Lowest level of an undecomino with free and hard walls

· · A ·
B C D E
F G H I
J K · ·

In the union of these 11 unit squares, a particle has the energy ∫|∇ψ|² + ∮αψ², so that ∂ψ/∂n + αψ = 0 on the boundary. Here α = ∞ (hard, ψ = 0) along the bottom of JK; and α = 0 (free, or Neumann) on every other wall. Bound the lowest eigenvalue λ, in the continuum. Where is the coarse lower bound's slack?

Bounds are rounded outwards (lower ones down, upper ones up). Gaps come from the printed bounds.

Along a straight run of squares, the energy per unit probability is at least the lowest level of an interval with the same length and end coefficients.

direction | runs | length | α at the ends | level ≥
along x | A | 1 | 0, 0 | 0
along x | BCDE, FGHI | 4 | 0, 0 | 0
along x | JK | 2 | 0, 0 | 0
along y | ADH | 3 | 0, 0 | 0
along y | BFJ, CGK | 3 | 0, ∞ | 0.2741
along y | EI | 2 | 0, 0 | 0

No square's two runs are cheaper than A's, so slicing gives only λ ≥ 0.

From above, try a piecewise bilinear ψ with these corner values:

 ·  · 20 20  ·
14 15 18 19 20
12 13 16 18 20
 7  8 11 18 20
 0  0  0  ·  ·

Summed over A to K, ∫|∇ψ|² = (16 + 30 + 78 + 28 + 16 + 156 + 204 + 184 + 24 + 340 + 564)/6 = 820/3 and ∫ψ² = (13348 + 6576 + 8688 + 11356 + 13348 + 3678 + 5286 + 9016 + 13008 + 676 + 1092)/36 = 21518/9. So λ ≤ 1230/10759 ≤ 0.1144.

Hersch's method gives each shared edge its own number p, and adds p∫ψ² over that edge to the energy on one side and −p∫ψ² on the other, which changes nothing in total. Each square then separates into intervals with these Robin coefficients at their ends (α at walls), and λ is at least the lowest square's level. The table gives each interval's two coefficients and its ground state, with rounded constants and coordinates measured within the square, and adds up the exact levels, each rounded down.

square | x ends: ground state | y ends: ground state | level ≥
A | (0, 0): 1 | (0.107, 0): cos(0.321(1−y)) | 0.1032
B | (0, −0.16): cosh(0.411x) | (0.299, 0): cos(0.521(1−y)) | −0.1690 + 0.2714 = 0.1024
C | (0.16, −0.211): cosh(0.294x + 0.61) | (0.202, 0): cos(0.435(1−y)) | −0.0863 + 0.1891 = 0.1028
D | (0.211, −0.075): cos(0.339x − 0.56) | (0.106, −0.107): cosh(0.111y + 1.9) | 0.1149 − 0.0124 = 0.1025
E | (0.075, 0): cos(0.270(1−x)) | (0.03, 0): cos(0.172(1−y)) | 0.0731 + 0.0297 = 0.1028
F | (0, −0.157): cosh(0.407x) | (0.886, −0.299): sin(0.518y + 0.53) | −0.1656 + 0.2685 = 0.1029
G | (0.157, −0.435): cosh(0.617x + 0.26) | (1.032, −0.202): cos(0.695y − 0.98) | −0.3808 + 0.4833 = 0.1025
H | (0.435, −0.14): cos(0.461x − 0.76) | (0, −0.106): cosh(0.331y) | 0.2128 − 0.1099 = 0.1029
I | (0.14, 0): cos(0.366(1−x)) | (0, −0.03): cosh(0.174y) | 0.1337 − 0.0304 = 0.1033
J | (0, −0.215): cosh(0.481x) | (∞, −0.886): sin(0.578y) | −0.2314 + 0.3343 = 0.1029
K | (0.215, 0): cos(0.448(1−x)) | (∞, −1.032): sinh(0.311y) | 0.2004 − 0.0967 = 0.1037

Hence λ ≥ 0.1024, set by B. Subdividing tightens this. Each row below uses the optimal p on its grid for the lower bound, and Rayleigh–Ritz with piecewise biquadratic functions for the upper one. Graded parts grow as 1:3:5:… from both ends.

parts per side | numbers p | functions | lower | upper | gap/upper | time
1 | 14 | 56 | 0.1029 | 0.1081 | 4.8% | 8 ms
2 equal | 72 | 200 | 0.1053 | 0.1075 | 2.0% | 20 ms
4 graded | 320 | 752 | 0.10656 | 0.10718 | 0.58% | 40 ms
8 graded | 1344 | 2912 | 0.10696 | 0.10713 | 0.16% | 0.2 s
16 graded | 5504 | 11456 | 0.107072 | 0.107115 | 0.040% | 0.6 s

With undivided squares, the best p makes all 11 levels equal, and their Lagrange multipliers act as probabilities. On the best trial state the 11 inequalities have a total slack of 0.107115 − 0.1029 ≈ 0.0042. The shares, uncertified, are:

square | multiplier | trial probability | slack
A | 16.1% | 15.9% | 6.0%
E | 15.9% | 15.9% | 1.0%
I | 15.3% | 15.0% | 0.6%
D | 13.5% | 13.6% | 6.8%
H | 11.3% | 11.0% | 42.1%
C | 9.5% | 9.6% | 2.7%
B | 7.1% | 7.2% | 0.3%
G | 5.8% | 5.9% | 27.0%
F | 3.9% | 4.1% | 0.3%
K | 0.9% | 1.1% | 13.1%
J | 0.7% | 0.7% | 0.1%